The anatomy of a DQG certificate for chlorine azide (ClNNN) with N1–Cl at 3.4 Å, (6e, 6o)

The model geometry is planar Cs, with these bond lengths in Å: N1–Cl 1.71; N1–N2 1.23; N2–N3 1.13. Angles: N1–N2–N3 180°, Cl–N1–N2 116°. From there N1–Cl is set to 3.4 Å, the pieces moving rigidly. H is the Coulomb Hamiltonian of 6 electrons in the 6 natural orbitals of a ¹A′ CASSCF/cc-pVDZ solution, with 16 inner orbitals (13 a′, 3 a″) kept full. This finite model is defined by its integrals in double precision, and its lower bounds say nothing about the continuum.

Orbitals (Cs labels; main atomic weights):
1 (a′): in-plane π(N–N); N2 2p 60%, N3 2p 29%
2 (a″): mixed π; N3 2p 59%, N1 2p 33%
3 (a′): σ(N1–Cl); Cl 3p 52%, N1 2p 33%
4 (a′): σ*(N1–Cl); Cl 3p 48%, N1 2p 35%
5 (a″): π*(N–N); N2 2p 40%, N3 2p 35%
6 (a′): in-plane π*(N–N); N2 2p 40%, N3 2p 39%

The determinant Φ with occupations |222000⟩ lies at −622.5396 hartree. E is H's lowest singlet eigenvalue, in millihartree (mEh) from there, and −E will be called the correlation energy. Which spin and symmetry blocks of the D, Q and G conditions carry the lower bound, and which squares hold its slack?

Energy bounds are rounded outwards (lower ones down, upper ones up). The gaps and percentages that follow come from the printed numbers, except the channels' shares in Φ and Ψ, which are rounded to add up to 100%.

⟨H⟩ is linear in the one- and two-electron density matrices (the moments), so its minimum under conditions that every state obeys is a lower bound, here certified in interval arithmetic. The minimizing moments are called the optimum. With annihilators a, occupations n = a†a and their total N, ⟨B†B⟩ ≥ 0 for any linear combination B of monomials aa (D), a†a† (Q) or a†a (G). For aaa (T1) or a†aa (T2), the three-electron terms cancel in ⟨B†B + BB†⟩ ≥ 0. T2′ is ⟨B†B + CC†⟩ ≥ 0, where C is of type a†aa and B adds single annihilators to it. The moments are spin-invariant, and obey the sum rules ⟨X(N − 6)⟩ = ⟨XS_z⟩ = 0 for X = 1 or a†a. So the 6 electrons form 6 singlet and 9 triplet pairs, as do the 6 holes. The singlet operators are P(p,q) = (a_p↑a_q↓ + a_q↑a_p↓)/√2, P(p,p) = a_p↑a_p↓ and C(p,q) = (a†_p↑a_q↑ + a†_p↓a_q↓)/√2, and the triplets are represented by R(p,q) = a_p↑a_q↑ and M(p,q) = a†_p↑a_q↓. Each condition thus splits into a singlet and a triplet channel, which are matrices with a row for each operator.

Full CI (95 ¹A′ functions) gives a state Ψ with the leading weights |222000⟩ 0.520, |220200⟩ 0.397, |121101⟩ 0.021, |202020⟩ 0.012, |200220⟩ 0.0094, |022002⟩ 0.0066 and occupations 1.937, 1.926, 1.127, 0.869, 0.074, 0.068. With such a weight, Φ may lie well above the Hartree–Fock determinant, which would make relative gaps look smaller. Ψ proves E ≤ −259.222 and is numerically exact, so a lower bound's gap to that is its own slack. DQG gives E ≥ −274.50 in 0.06 s, a gap of 15.278 mEh, or 5.9% of the correlation energy.

The multipliers found write H − L = Σ w B†B, with L the bound and w ≥ 0 in mEh, up to the sum rules and the spin average. So in Φ the squares add up to −L = 274.5 mEh. These are the largest, with the leading terms of each normalized B (all such details are uncertified).
block | terms of B that annihilate Φ | its other terms | w | ⟨B†B⟩ in Φ | product
G singlet A′ | 0.59 C(2,5) + 0.35 C(4,6) − 0.33 C(3,6) + … | 0.18 C(5,2) − 0.18 C(3,3) − 0.13 C(6,3) − 0.12 C(4,1) + 0.10 C(2,2) + … | 1037 | 0.073 | 75.7
G singlet A′ | 0.62 C(1,6) + 0.48 C(3,4) − 0.20 C(3,6) + … | 0.42 C(4,3) − 0.18 C(2,2) + 0.11 C(6,1) + 0.10 C(3,3) + 0.09 C(1,1) + … | 388 | 0.19 | 73.7
G singlet A′ | 0.51 C(1,6) − 0.37 C(3,4) − 0.34 C(4,4) + … | −0.35 C(3,3) + 0.34 C(1,1) − 0.32 C(4,3) + 0.10 C(6,1) − 0.06 C(5,2) + … | 550 | 0.12 | 66.0
Q singlet A′ | 0.72 P†(3,4) + 0.52 P†(3,3) + … | 0.43 P†(4,4) + … | 124 | 0.19 | 23.6
That is 87% of the sum.

In Ψ they add up to the gap, and the bound would be exact if every B annihilated Ψ. These are the largest there.
block | terms of B that annihilate Φ | its other terms | w | ⟨B†B⟩ in Ψ | product
G singlet A′ | 0.59 C(2,5) + 0.35 C(4,6) − 0.33 C(3,6) + … | 0.18 C(5,2) − 0.18 C(3,3) − 0.13 C(6,3) − 0.12 C(4,1) + 0.10 C(2,2) + … | 1037 | 0.0022 | 2.28
G singlet A′ | 0.72 C(2,5) + 0.39 C(1,6) + 0.30 C(3,6) + … | −0.07 C(1,1) + 0.06 C(2,2) − 0.05 C(6,3) − 0.02 C(4,3) + 0.02 C(3,3) + … | 242 | 0.0061 | 1.48
G singlet A′ | 0.51 C(1,6) − 0.37 C(3,4) − 0.34 C(4,4) + … | −0.35 C(3,3) + 0.34 C(1,1) − 0.32 C(4,3) + 0.10 C(6,1) − 0.06 C(5,2) + … | 550 | 0.0025 | 1.38
G singlet A′ | 0.62 C(1,6) + 0.48 C(3,4) − 0.20 C(3,6) + … | 0.42 C(4,3) − 0.18 C(2,2) + 0.11 C(6,1) + 0.10 C(3,3) + 0.09 C(1,1) + … | 388 | 0.0031 | 1.20
That is 41% of the sum.

Each channel's share of those two sums, over all its squares before rounding, and the bound without it:
channel | rows | in Φ | in Ψ | E ≥ without it | factor on the gap
D singlet | 21 | 4% | 7% | −278.28 | ×1.25
D triplet | 15 | < 1% | 3% | −277.41 | ×1.19
Q singlet | 21 | 13% | 11% | −279.12 | ×1.30
Q triplet | 15 | < 1% | < 1% | −274.50 | ×1.00
G singlet | 36 | 79% | 63% | −731 | ×30.9
G triplet | 36 | 4% | 16% | −277.04 | ×1.17

Without the G singlet, the optimum violates G, for example on orbitals 2 [mixed π] and 5 [π*(N–N)]. Take B₁ = a†₅↓a₂↓ and B₂ = a†₂↑a₅↑.
rounded mean of | Ψ | optimum
B₁†B₁ = n₂↓(1−n₅↓) = n₂↓ − n₂↓n₅↓ | 0.962 | 0.684
B₂†B₂ = (1−n₂↑)n₅↑ = n₅↑ − n₂↑n₅↑ | 0.036 | 0.142
B₁†B₂ = a†₂↓a₅↓a†₂↑a₅↑ = a†₂↑a†₂↓a₅↓a₅↑ | −0.152 | −0.365
In the last column the cross term's size exceeds the Cauchy–Schwarz limit √(0.684×0.142) = 0.312. For B = B₁ + 2B₂, ⟨B†B⟩ = 0.684 + 4×0.142 − 4×0.365 = −0.208, against 0.498 in Ψ.

Without the Q singlet, the optimum violates Q, for example on orbitals 2 [mixed π], 3 [σ(N1–Cl)] and 4 [σ*(N1–Cl)]. Take B₁ = a†₃↑a†₄↓ and B₂ = a†₂↑a†₂↓.
rounded mean of | Ψ | optimum
B₁†B₁ = (1−n₃↑)(1−n₄↓) = 1 − n₃↑ − n₄↓ + n₃↑n₄↓ | 0.010 | 0.011
B₂†B₂ = (1−n₂↑)(1−n₂↓) = 1 − n₂↑ − n₂↓ + n₂↑n₂↓ | 0.025 | −0.002
B₁†B₂ = a₄↓a₃↑a†₂↑a†₂↓ = a†₂↑a†₂↓a₄↓a₃↑ | 0.000 | 0.072
The last column's −0.002 for B₂ is already impossible, and the cross term makes it worse. For B = B₁ − B₂, ⟨B†B⟩ = 0.011 − 0.002 − 2×0.072 = −0.135, against 0.035 in Ψ.

Without the D singlet, the optimum violates D, for example on orbitals 3 [σ(N1–Cl)], 4 [σ*(N1–Cl)] and 6 [in-plane π*(N–N)]. Take B₁ = a₃↓a₃↑, B₂ = a₄↓a₄↑ and B₃ = a₆↓a₆↑.
rounded mean of | Ψ | optimum
B₁†B₁ = n₃↑n₃↓ | 0.547 | 0.547
B₂†B₂ = n₄↑n₄↓ | 0.418 | 0.416
B₃†B₃ = n₆↑n₆↓ | 0.013 | 0.031
B₁†B₂ = a†₃↑a†₃↓a₄↓a₄↑ | −0.474 | −0.460
B₁†B₃ = a†₃↑a†₃↓a₆↓a₆↑ | −0.003 | −0.043
B₂†B₃ = a†₄↑a†₄↓a₆↓a₆↑ | 0.001 | −0.029
For B = B₁ + B₂ + B₃, the last column gives ⟨B†B⟩ = 0.547 + 0.416 + 0.031 − 2×0.460 − 2×0.043 − 2×0.029 = −0.070, against 0.026 in Ψ.

Without the D triplet, the optimum violates D, for example on orbitals 2 [mixed π] and 5 [π*(N–N)]. For B = a₅↑a₂↑, B†B = n₂↑n₅↑ has the mean 0.001 in Ψ, but −0.011 in that optimum.

Without the G triplet, the optimum violates G, for example on orbitals 1 [in-plane π(N–N)], 3 [σ(N1–Cl)], 4 [σ*(N1–Cl)] and 6 [in-plane π*(N–N)]. Take B₁ = a†₆↑a₁↓, B₂ = a†₄↑a₃↓ and B₃ = a†₁↑a₆↓.
rounded mean of | Ψ | optimum
B₁†B₁ = n₁↓(1−n₆↑) = n₁↓ − n₁↓n₆↑ | 0.956 | 0.956
B₂†B₂ = n₃↓(1−n₄↑) = n₃↓ − n₃↓n₄↑ | 0.556 | 0.561
B₃†B₃ = (1−n₁↑)n₆↓ = n₆↓ − n₁↑n₆↓ | 0.021 | 0.035
B₁†B₂ = a†₁↓a₆↑a†₄↑a₃↓ = −a†₁↓a†₄↑a₆↑a₃↓ | 0.063 | 0.059
B₁†B₃ = a†₁↓a₆↑a†₁↑a₆↓ = −a†₁↑a†₁↓a₆↓a₆↑ | 0.108 | 0.182
B₂†B₃ = a†₃↓a₄↑a†₁↑a₆↓ = −a†₁↑a†₃↓a₆↓a₄↑ | 0.071 | 0.078
For B = B₁ + B₂ − 6B₃, the last column gives ⟨B†B⟩ = 0.956 + 0.561 + 36×0.035 + 2×0.059 − 12×0.182 − 12×0.078 = −0.225, against 0.246 in Ψ.

Dropping a single symmetry block of G gives these lower bounds, and factors on the gap.
symmetry | rows | singlet | triplet
A′ | 20 | −731 (×30.9) | −277.04 (×1.17)
A″ | 16 | −276.93 (×1.16) | −274.51 (×1.00)

Adding three-index channels to DQG, one at a time:
added | rows | E ≥ | gap closed | seconds
T1 doublet | 70 | −264.00 | 69% | 0.1
T1 quartet | 20 | −269.98 | 30% | 0.07
T2′ doublet | 222 | −260.713 | 90% | 0.4
T2′ quartet | 90 | −266.99 | 49% | 0.1
all four | 402 | −260.644 | 91% | 0.5